Which solvable potential comes closest to an ion with a frozen exponential core?

In the continuum in three dimensions, H = −½∇² + V(r) in atomic units, with V(r) = −2/r − 2(1/r + 3)e^(−6r). With n radial nodes, bound the levels (n = 0, ℓ = 3), (n = 1, ℓ = 2), (n = 0, ℓ = 6) and (n = 2, ℓ = 3) by pointwise comparison with solvable potentials. Errors, in brackets, are relative to the binding energy.

Bounds are rounded outwards (lower ones down, upper ones up). Errors and the gap come from the printed numbers; errors marked "under" are worst cases, rounded up.

Let U be V plus the centrifugal term. If U − W ≥ c everywhere, min–max puts each level above c plus W's level, and U − W ≤ c puts it below. Each c is proved in interval arithmetic, for rounded parameters. Only some of the forms tried are listed. On each side the last is the best, leaving aside any that barely improves on a simpler one. Errors are measured from the middle of the node count's interval.

For n = 0, ℓ = 3, U = −2/r − 2(1/r + 3)e^(−6r) + 6/r², and a validated node count gives −0.125000193 < E < −0.125000192.
- The Kratzer form, W = ½[s(s − 1)/r² − b/r], has the level ½[−b²/(2n + 2s)²]. With s = 3.94 and b = 3.9: W = 5.7918/r² − 1.95/r and U − W ≥ −0.003002, tightest at r ≈ 8.3. Adding ½[−(3.9/7.88)²] ≈ −0.122475 gives E ≥ −0.12548 (0.38%).
- The oscillator form, W = ½[s(s − 1)/r² + b²r²], has the level ½[b(4n + 2s + 1)]. With s = 4 and b = 0.0443: W = 6/r² + 0.000981245r² and U − W ≤ −0.2981, tightest at r ≈ 10. Adding ½[0.0443·9] ≈ 0.1994 gives E ≤ −0.098 (22%).
- Coulomb, with s = 4 and b = 4: W = 6/r² − 2/r and U − W ≤ 0, tightest at r = ∞. Adding ½[−(4/8)²] ≈ −0.125000000 gives E ≤ −0.12500000 (0.00015%).
- From above, the search found no gain from moving s away from 4 in the Coulomb and oscillator forms.
The gap is 0.38%. This is how far the two best curves lie from U:
r | 4 | 6 | 8.7 | 12 | 16
probability inside r | 2% | 15% | 50% | 85% | 98%
Kratzer, below | 0.003514 | 0.000452 | 0.000006 | 0.000281 | 0.000690
Coulomb, above | 2×10⁻¹⁰ | under 10⁻¹² | under 10⁻¹² | under 10⁻¹² | under 10⁻¹²

For n = 1, ℓ = 2, U = −2/r − 2(1/r + 3)e^(−6r) + 3/r², and a validated node count gives −0.1250331 < E < −0.1250330.
- Kratzer, with s = 2.91 and b = 3.89: W = 2.77905/r² − 1.945/r and U − W ≥ −0.00343, tightest at r ≈ 8.0. Adding ½[−(3.89/7.82)²] ≈ −0.12372 gives E ≥ −0.1272 (1.7%).
- Oscillator, with s = 3 and b = 0.024: W = 3/r² + 0.000288r² and U − W ≤ −0.1981, tightest at r ≈ 15. Adding ½[0.024·11] ≈ 0.1320 gives E ≤ −0.066 (47%).
- Coulomb, with s = 3 and b = 4: W = 3/r² − 2/r and U − W ≤ 0, tightest at r = ∞. Adding ½[−(4/8)²] ≈ −0.1250000 gives E ≤ −0.125000 (0.026%).

For n = 0, ℓ = 6, U = −2/r − 2(1/r + 3)e^(−6r) + 21/r², and a validated node count gives −0.0408163266 < E < −0.0408163265.
- Kratzer, with s = 6.96 and b = 3.96: W = 20.7408/r² − 1.98/r and U − W ≥ −0.0003859, tightest at r ≈ 26. Adding ½[−(3.96/13.92)²] ≈ −0.0404652 gives E ≥ −0.040852 (0.087%).
- Oscillator, with s = 7 and b = 0.00968: W = 21/r² + 0.0000468512r² and U − W ≤ −0.10815, tightest at r ≈ 28. Adding ½[0.00968·15] ≈ 0.07260 gives E ≤ −0.0355 (13%).
- Coulomb, with s = 7 and b = 4: W = 21/r² − 2/r and U − W ≤ 0, tightest at r = ∞. Adding ½[−(4/14)²] ≈ −0.040816326531 gives E ≤ −0.04081632653 (under 2×10⁻⁷%).

For n = 2, ℓ = 3, U = −2/r − 2(1/r + 3)e^(−6r) + 6/r², and a validated node count gives −0.055555673 < E < −0.055555672.
- Kratzer, with s = 3.94 and b = 3.95: W = 5.7918/r² − 1.975/r and U − W ≥ −0.000751, tightest at r ≈ 17. Adding ½[−(3.95/11.88)²] ≈ −0.055275 gives E ≥ −0.05603 (0.85%).
- Oscillator, with s = 4 and b = 0.00666: W = 6/r² + 0.0000221778r² and U − W ≤ −0.08428, tightest at r ≈ 36. Adding ½[0.00666·17] ≈ 0.05661 gives E ≤ −0.0276 (50%).
- Coulomb, with s = 4 and b = 4: W = 6/r² − 2/r and U − W ≤ 0, tightest at r = ∞. Adding ½[−(4/12)²] ≈ −0.055555556 gives E ≤ −0.05555555 (0.00022%).

By these comparisons, the step from (n = 1, ℓ = 2) up to (n = 0, ℓ = 3) is between −0.0005 and 0.0022, which leaves their order open.